The order of the low levels of He₃H⁵⁺ (regular tetrahedron, R = 1.25 bohr)

Two electrons move in the continuum around fixed nuclei: He(1), He(2), He(3) and H form a regular tetrahedron of edge R, where R = 1.25. In atomic units Ĥ = h₁ + h₂ + 1/r₁₂, with h = −∇²/2 − 2/r_He(1) − 2/r_He(2) − 2/r_He(3) − 1/r_H. Energies omit the nuclear repulsion, 3·2/1.25 + 3·4/1.25 = 14.4. The point group is C3v, with He(1) at (0.36, 0.63, −0.15), He(2) at (0.36, −0.63, −0.15), He(3) at (−0.72, 0, −0.15) and H at (0, 0, 0.87). Levels are numbered 1¹A₁, 2¹A₁, … in each sector. How much of their order can be proved?

Bounds are rounded outwards (lower ones down, upper ones up). Gaps come from the printed numbers.

The states of h below −1.18 are counted by the eigenvalues above 1 of its Birman–Schwinger kernel. Expanding that in 2024 Sturmians, with a bound on the rest, shows that eigenvalue number 30 is at most 0.951, so there are only 29: 10×a₁ + 9×e + a₂. Gaussian orbitals |i⟩ approximate those, and 2×a₁ + 2×e more allow for correlation. Bounds on their residuals prove h ≥ Σ eᵢ|i⟩⟨i| − 1.18(1 − P), where P projects on all 35. These are the main ones used below, with their radius about the centre of charge, their mean inverse distance from each kind of centre (which shows where they sit) and their e:

orbital | √⟨r²⟩ | ⟨1/r_He(1)⟩ | ⟨1/r_H⟩ | e
1a₁ | 0.825 | 1.33 | 0.97 | −6.886
1e | 1.05 | 1.30 | 0.78 | −5.057
2a₁ | 1.21 | 0.85 | 1.42 | −4.171
3a₁ | 1.83 | 0.69 | 0.62 | −3.017
2e | 1.7 | 0.77 | 0.64 | −2.770
4a₁ | 1.7 | 0.72 | 0.81 | −2.650
3e | 1.8 | 0.65 | 0.68 | −2.502
4e | 2.3 | 0.57 | 0.47 | −2.259

Without repulsion a configuration has its bare energy, the sum of its e. A state with an electron outside P is only known to lie above −6.886 − 1.18 = −8.066, a ceiling on every bound from these orbitals. Bazley's projection restores part of the repulsion: by Cauchy–Schwarz, 1/r₁₂ is at least the operator that is (Q r₁₂ Q)⁻¹ on a set Q of configurations and 0 elsewhere, so that replacement lowers every level. Here Q holds all 1225 products, and the true Ĥ in the same space gives upper bounds (62 s). Each gap is relative to the level's distance below the one-electron ion at −6.884.

level | leading configuration (uncertified) | its bare energy | lower | upper | gap
1¹A₁ | (1a₁)² 98% | −6.886 − 6.886 = −13.772 | −12.708 | −12.640 | 1.2%
1³E | 1a₁ 1e over 99% | −6.886 − 5.057 = −11.943 | −11.190 | −11.162 | 0.65%
1¹E | 1a₁ 1e 96% | −6.886 − 5.057 = −11.943 | −10.864 | −10.748 | 3.0%
1³A₁ | 1a₁ 2a₁ 99% | −6.886 − 4.171 = −11.057 | −10.336 | −10.307 | 0.85%
2¹A₁ | 1a₁ 2a₁ 97% | −6.886 − 4.171 = −11.057 | −10.179 | −10.101 | 2.4%
1³A₂ | (1e)² over 99% | −5.057 − 5.057 = −10.114 | −9.394 | −9.360 | 1.4%
2³A₁ | 1a₁ 3a₁ 98% | −6.886 − 3.017 = −9.903 | −9.330 | −9.311 | 0.78%
2¹E | (1e)² 71% | −5.057 − 5.057 = −10.114 | −9.308 | −9.260 | 2.0%
3¹A₁ | 1a₁ 3a₁ 95% | −6.886 − 3.017 = −9.903 | −9.259 | −9.199 | 2.6%
4¹A₁ | (1e)² 68% | −5.057 − 5.057 = −10.114 | −9.127 | −9.043 | 3.9%
2³E | 1a₁ 2e 97% | −6.886 − 2.770 = −9.656 | −9.034 | −9.005 | 1.4%
3¹E | 1a₁ 2e 54% | −6.886 − 2.770 = −9.656 | −8.941 | −8.867 | 3.7%
3³A₁ | 1a₁ 4a₁ 97% | −6.886 − 2.650 = −9.536 | −8.923 | −8.892 | 1.5%
5¹A₁ | 1a₁ 4a₁ 66% | −6.886 − 2.650 = −9.536 | −8.860 | −8.782 | 4.1%
4¹E | 1a₁ 3e 69% | −6.886 − 2.502 = −9.388 | −8.817 | −8.781 | 1.9%
3³E | 1a₁ 3e 96% | −6.886 − 2.502 = −9.388 | −8.815 | −8.791 | 1.3%
4³E | 1a₁ 4e 96% | −6.886 − 2.259 = −9.145 | −8.677 | −8.645 | 1.8%
5¹E | 1a₁ 4e 93% | −6.886 − 2.259 = −9.145 | −8.658 | −8.600 | 3.4%

The same calculation puts every other level at −8.531 or above, so exactly 5·1 + 5·2 + 4·3 + 4·6 = 51 states lie lower, counting each level's spin and spatial degeneracy. The proved order is 1¹A₁ < 1³E < 1¹E < 1³A₁ < 2¹A₁ < 1³A₂ < 2³A₁ < 2¹E < 3¹A₁ < 4¹A₁ < 2³E < {3¹E, 3³A₁} < {5¹A₁, 4¹E, 3³E} < {4³E, 5¹E}, with overlapping enclosures in braces. Repulsion puts 3¹A₁ below 4¹A₁, although 1a₁ 3a₁ starts 0.211 above (1e)².

Separate Temple–Lehmann bounds with correlated Gaussians narrow 1¹A₁ to [−12.6483989, −12.6483737], 1³E to [−11.165466, −11.165336], 1¹E to [−10.765212, −10.764887] and 2¹A₁ to [−10.1157, −10.1139].

Where one configuration makes up at least half of both a triplet and a singlet of the same symmetry, the best of these enclosures test Hund's rule. The means are those of the pure configuration in each spin:

configuration | levels | ⟨r₁₂⟩ | ⟨1/r₁₂⟩ | singlet − triplet | lower level
1a₁ 1e | 1³E, 1¹E | 1.43, 1.03 | 0.792, 1.30 | [0.400124, 0.400579] | triplet
1a₁ 2a₁ | 1³A₁, 2¹A₁ | 1.49, 1.25 | 0.766, 1.02 | [0.1913, 0.2221] | triplet
1a₁ 3a₁ | 2³A₁, 3¹A₁ | 1.89, 1.83 | 0.615, 0.760 | [0.052, 0.131] | triplet
1a₁ 2e | 2³E, 3¹E | 1.73, 1.70 | 0.678, 0.762 | [0.064, 0.167] | triplet
1a₁ 4a₁ | 3³A₁, 5¹A₁ | 1.74, 1.72 | 0.669, 0.737 | [0.032, 0.141] | triplet
1a₁ 3e | 3³E, 4¹E | 1.87, 1.85 | 0.625, 0.672 | [−0.026, 0.034] | undecided
1a₁ 4e | 4³E, 5¹E | 2.31, 2.30 | 0.514, 0.571 | [−0.013, 0.077] | undecided